The order of the low levels of BHeH⁶⁺ (line, R = 0.6 bohr)

Two electrons move in the continuum around fixed nuclei: He, B and H lie on a line in that order, with spacing R, where R = 0.6. In atomic units Ĥ = h₁ + h₂ + 1/r₁₂, with h = −∇²/2 − 2/r_He − 5/r_B − 1/r_H. Energies omit the nuclear repulsion, 5/0.6 + 10/0.6 + 2/1.2 ≈ 26.667. The point group is C∞v, of whose rotations about the z axis only multiples of 45° are used to sort the states. Levels are numbered 1¹Σ⁺, 2¹Σ⁺, … in each sector. How much of their order can be proved?

Bounds are rounded outwards (lower ones down, upper ones up). Gaps come from the printed numbers.

The states of h below −2.7 are counted by the eigenvalues above 1 of its Birman–Schwinger kernel. Expanding that in 1518 Sturmians, with a bound on the rest, shows that eigenvalue number 15 is at most 0.893, so there are only 14: 6×σ + 3×π + δ. Gaussian orbitals |i⟩ approximate those, and 5×σ + 3×π + δ more allow for correlation. Bounds on their residuals prove h ≥ Σ eᵢ|i⟩⟨i| − 2.7(1 − P), where P projects on all 27. These are the main ones used below, with their radius about the centre of charge, their mean inverse distance from each kind of centre (which shows where they sit) and their e:

orbital | √⟨r²⟩ | ⟨1/r_He⟩ | ⟨1/r_B⟩ | ⟨1/r_H⟩ | e
1σ | 0.347 | 1.75 | 5.00 | 1.62 | −17.528
2σ | 0.732 | 2.58 | 1.76 | 1.29 | −8.411
1π | 0.850 | 1.23 | 1.55 | 1.12 | −6.448
3σ | 1.02 | 0.99 | 1.67 | 1.63 | −6.261
4σ | 1.3 | 1.11 | 0.97 | 1.13 | −3.967
2π | 1.4 | 0.90 | 0.87 | 0.86 | −3.573
5σ | 1.7 | 0.96 | 0.82 | 0.65 | −3.541

Without repulsion a configuration has its bare energy, the sum of its e. A state with an electron outside P is only known to lie above −17.528 − 2.7 = −20.228, a ceiling on every bound from these orbitals. Bazley's projection restores part of the repulsion: by Cauchy–Schwarz, 1/r₁₂ is at least the operator that is (Q r₁₂ Q)⁻¹ on a set Q of configurations and 0 elsewhere, so that replacement lowers every level. Here Q holds all 729 products, and the true Ĥ in the same space gives upper bounds (9.0 s). Each gap is relative to the level's distance below the one-electron ion at −17.527.

level | leading configuration (uncertified) | its bare energy | lower | upper | gap
1¹Σ⁺ | (1σ)² 99% | −17.528 − 17.528 = −35.056 | −32.285 | −32.060 | 1.5%
1³Σ⁺ | 1σ 2σ over 99% | −17.528 − 8.411 = −25.939 | −24.560 | −24.536 | 0.34%
2¹Σ⁺ | 1σ 2σ 98% | −17.528 − 8.411 = −25.939 | −24.264 | −24.169 | 1.4%
1³Π | 1σ 1π 98% | −17.528 − 6.448 = −23.976 | −22.691 | −22.669 | 0.43%
2³Σ⁺ | 1σ 3σ 99% | −17.528 − 6.261 = −23.789 | −22.662 | −22.645 | 0.33%
1¹Π | 1σ 1π 97% | −17.528 − 6.448 = −23.976 | −22.524 | −22.467 | 1.2%
3¹Σ⁺ | 1σ 3σ 96% | −17.528 − 6.261 = −23.789 | −22.435 | −22.357 | 1.6%
3³Σ⁺ | 1σ 4σ 97% | −17.528 − 3.967 = −21.495 | −20.612 | −20.568 | 1.4%
4¹Σ⁺ | 1σ 4σ 97% | −17.528 − 3.967 = −21.495 | −20.599 | −20.548 | 1.7%
4³Σ⁺ | 1σ 5σ 97% | −17.528 − 3.541 = −21.069 | −20.364 | −20.323 | 1.5%
5¹Σ⁺ | 1σ 5σ 97% | −17.528 − 3.541 = −21.069 | −20.311 | −20.237 | 2.7%
2³Π | 1σ 2π over 99% | −17.528 − 3.573 = −21.101 | −20.301 | −20.256 | 1.6%
2¹Π | 1σ 2π over 99% | −17.528 − 3.573 = −21.101 | −20.295 | −20.246 | 1.8%

The same calculation puts every other level at −20.228 or above, so exactly 5·1 + 2·2 + 4·3 + 2·6 = 33 states lie lower, counting each level's spin and spatial degeneracy. The proved order is 1¹Σ⁺ < 1³Σ⁺ < 2¹Σ⁺ < 1³Π < 2³Σ⁺ < 1¹Π < 3¹Σ⁺ < {3³Σ⁺, 4¹Σ⁺} < 4³Σ⁺ < {5¹Σ⁺, 2³Π, 2¹Π}, with overlapping enclosures in braces. Repulsion puts 2³Σ⁺ below 1¹Π, although 1σ 3σ starts 0.187 above 1σ 1π.

Separate Temple–Lehmann bounds with correlated Gaussians narrow 1¹Σ⁺ to [−32.0703760, −32.0703541], 1³Σ⁺ to [−24.539899, −24.539425], 2¹Σ⁺ to [−24.17949, −24.17903], 1³Π to [−22.673243, −22.672626] and 3¹Σ⁺ to [−22.36895, −22.36819].

Where one configuration makes up at least half of both a triplet and a singlet of the same symmetry, the best of these enclosures test Hund's rule. The means are those of the pure configuration in each spin:

configuration | levels | ⟨r₁₂⟩ | ⟨1/r₁₂⟩ | singlet − triplet | lower level
1σ 2σ | 1³Σ⁺, 2¹Σ⁺ | 0.815, 0.714 | 1.43, 1.85 | [0.359935, 0.360869] | triplet
1σ 1π | 1³Π, 1¹Π | 0.879, 0.808 | 1.35, 1.62 | [0.148626, 0.206243] | triplet
1σ 3σ | 2³Σ⁺, 3¹Σ⁺ | 0.995, 0.965 | 1.18, 1.52 | [0.27605, 0.29381] | triplet
1σ 4σ | 3³Σ⁺, 4¹Σ⁺ | 1.25, 1.24 | 0.951, 0.979 | [−0.031, 0.064] | undecided
1σ 5σ | 4³Σ⁺, 5¹Σ⁺ | 1.66, 1.65 | 0.743, 0.830 | [0.012, 0.127] | triplet
1σ 2π | 2³Π, 2¹Π | 1.36, 1.36 | 0.861, 0.879 | [−0.039, 0.055] | undecided